34 particles with the Gaussian core exp(−2r²) in a periodic 3D cell

34 identical classical particles lie in a periodic cell of volume 34, which is the primitive cell of an fcc lattice. They and their images interact by v(r) = exp(−2r²). Enclose e₀, the least value of the energy per particle e.

Bounds are rounded outwards (lower ones down, upper ones up). Gaps come from the printed bounds.

The edges are 3.636, 3.636, 3.636, and the wave exp(2πik·x) with indices (n₁ n₂ n₃) has k² = q/26.446, where q = 3n₁² + 3n₂² + 3n₃² − 2n₁n₂ − 2n₁n₃ − 2n₂n₃. Take Ewald's split v = s + w with w = v and s = 0, as this Gaussian is wide, and let a hat denote the Fourier transform. Then e = b + ½ Σ s(r) + ½ Σ m ŵ(k). The first sum is over a particle's partners and images, averaged over particles, and the second over k ≠ 0, with m = |Σ exp(2πik·x)|²/1156. The constant is b = [ŵ(0) − w(0)]/2 = 0.48435. Both sums are nonnegative, so e₀ ≥ 0.4843.

A Bravais lattice fits if its reciprocal basis has integer indices with determinant ±34. The best found are:
basis | q | first three r (partners) | ½ Σ m ŵ | e, at most
(3 2 0) (1 3 3) (3 −1 1) | 27, 27, 35 | 1.02 (2), 1.053 (2), 1.111 (2) | 0.0321 | 0.5165
(1 0 3) (3 −1 1) (1 4 1) | 24, 35, 36 | 0.998 (2), 1.07 (2), 1.085 (2) | 0.0340 | 0.5184
(2 −1 2) (2 3 0) (1 −1 −3) | 27, 27, 35 | 0.932 (2), 1.085 (2), 1.157 (2) | 0.0348 | 0.5192
(1 3 0) (4 2 2) (2 3 4) | 24, 32, 35 | 1.003 (2), 1.053 (2), 1.096 (2) | 0.0350 | 0.5194
The best of 304 numerical descents is lower by 0.0044. A particle's nearest partners average 0.18 at 0.92, 0.059 at 0.95, 0.47 at 1.02–1.03, 5.76 at 1.06–1.12, 0.71 at 1.14–1.15 and 1.76 at 1.16–1.18, and its verified energy gives e₀ ≤ 0.5121.

Following Delsarte and Yudin, move a function g(x) = Σ g_k cos(2πk·x)/34 from the first sum to the second. Both stay nonnegative if g lies below s summed over images and g_k ≥ −ŵ(k), and the bound rises by [g₀ − g(0)]/2. Linear programs find g, and Taylor bounds on boxes prove the inequality. Gaps are relative to the 0.0278 between b and the upper bound. Unused waves have g_k = 0, so their ½ Σ m ŵ is dropped, which is listed for the best trial on the same scale. The relaxed (dual) optimum can give an unused wave an impossible m ≤ −0.002, and the first with k² < 5.5 is named.
q up to | waves | lower bound | gap | dropped | violated | seconds
8 | 26 | no gain | – | 98% | m(3 2 2) = −0.0035 | 0.06
19 | 88 | no gain | – | 96% | m(4 4 3) = −0.0030 | 0.07
32 | 180 | no gain | – | 23% | m(4 4 3) = −0.040 | 0.2
64 | 536 | 0.5055 | 24% | under 0.1% | m(5 5 3) = −0.29 | 1.1
96 | 964 | 0.5062 | 21% | under 0.1% | m(6 6 5) = −0.046 | 2.8
128 | 1470 | 0.5062 | 21% | under 0.1% | m(7 6 2) = −0.051 | 7.6
So 0.5062 ≤ e₀ ≤ 0.5121.

Some waves of the best certificate, with m averaged over those related by symmetry (uncertified; 0 means zero within the solvers' tolerance):
indices | number | q | k | ŵ | ŵ + g_k | m, relaxed | m, trial
(1 1 1) | 8 | 3 | 0.337 | 1.12 | 1.01 | 0 | 2×10⁻⁵
(1 1 0) | 6 | 4 | 0.389 | 0.933 | 0.823 | 0 | 6×10⁻⁷
(2 1 1) | 12 | 8 | 0.550 | 0.442 | 0.365 | 0 | 0.0001
(2 2 1) | 24 | 11 | 0.645 | 0.253 | 0.194 | 0 | 3×10⁻⁵
(2 2 2) | 8 | 12 | 0.674 | 0.210 | 0.156 | 0 | 8×10⁻⁵
(2 2 0) | 6 | 16 | 0.778 | 0.0994 | 0.0625 | 0 | 0.0002
(3 2 2) | 24 | 19 | 0.848 | 0.0568 | 0.0294 | 0 | 0.00046
(3 2 1) | 24 | 20 | 0.870 | 0.0471 | 0.0218 | 0 | 0.0018
(3 3 2) | 24 | 24 | 0.953 | 0.0223 | 0.00620 | 0 | 0.011
(3 3 1) | 24 | 27 | 1.010 | 0.0128 | 0.0018 | 0 | 0.0076
(3 3 3) | 8 | 27 | 1.010 | 0.0128 | 0.0023 | 0 | 0.010
(4 2 2) | 12 | 32 | 1.100 | 0.00502 | 0 | 0.27 | 0.49
(4 3 2) | 48 | 35 | 1.150 | 0.00287 | 0 | 0.18 | 0.069
(3 3 0) | 6 | 36 | 1.167 | 0.00238 | 0 | 0.17 | 0.016
(4 3 3) | 24 | 36 | 1.167 | 0.00238 | 0 | 0.0090 | 0.034
(4 3 1) | 24 | 40 | 1.230 | 0.00113 | 4.5×10⁻⁵ | 0 | 0.024
(4 4 3) | 24 | 43 | 1.275 | 0.000645 | 0.00049 | 0 | 0.010
(4 4 2) | 24 | 44 | 1.290 | 0.000535 | 0.00031 | 0 | 0.016
Over all waves, and from unrounded values, the trial's ½ Σ (ŵ + g_k) m is 54% of the gap, with 14% from (3 3 2), and its pairs' s − g is the rest.

The infinite bcc crystal has e = 0.5079. That lies within the enclosure, so no frustration is proved.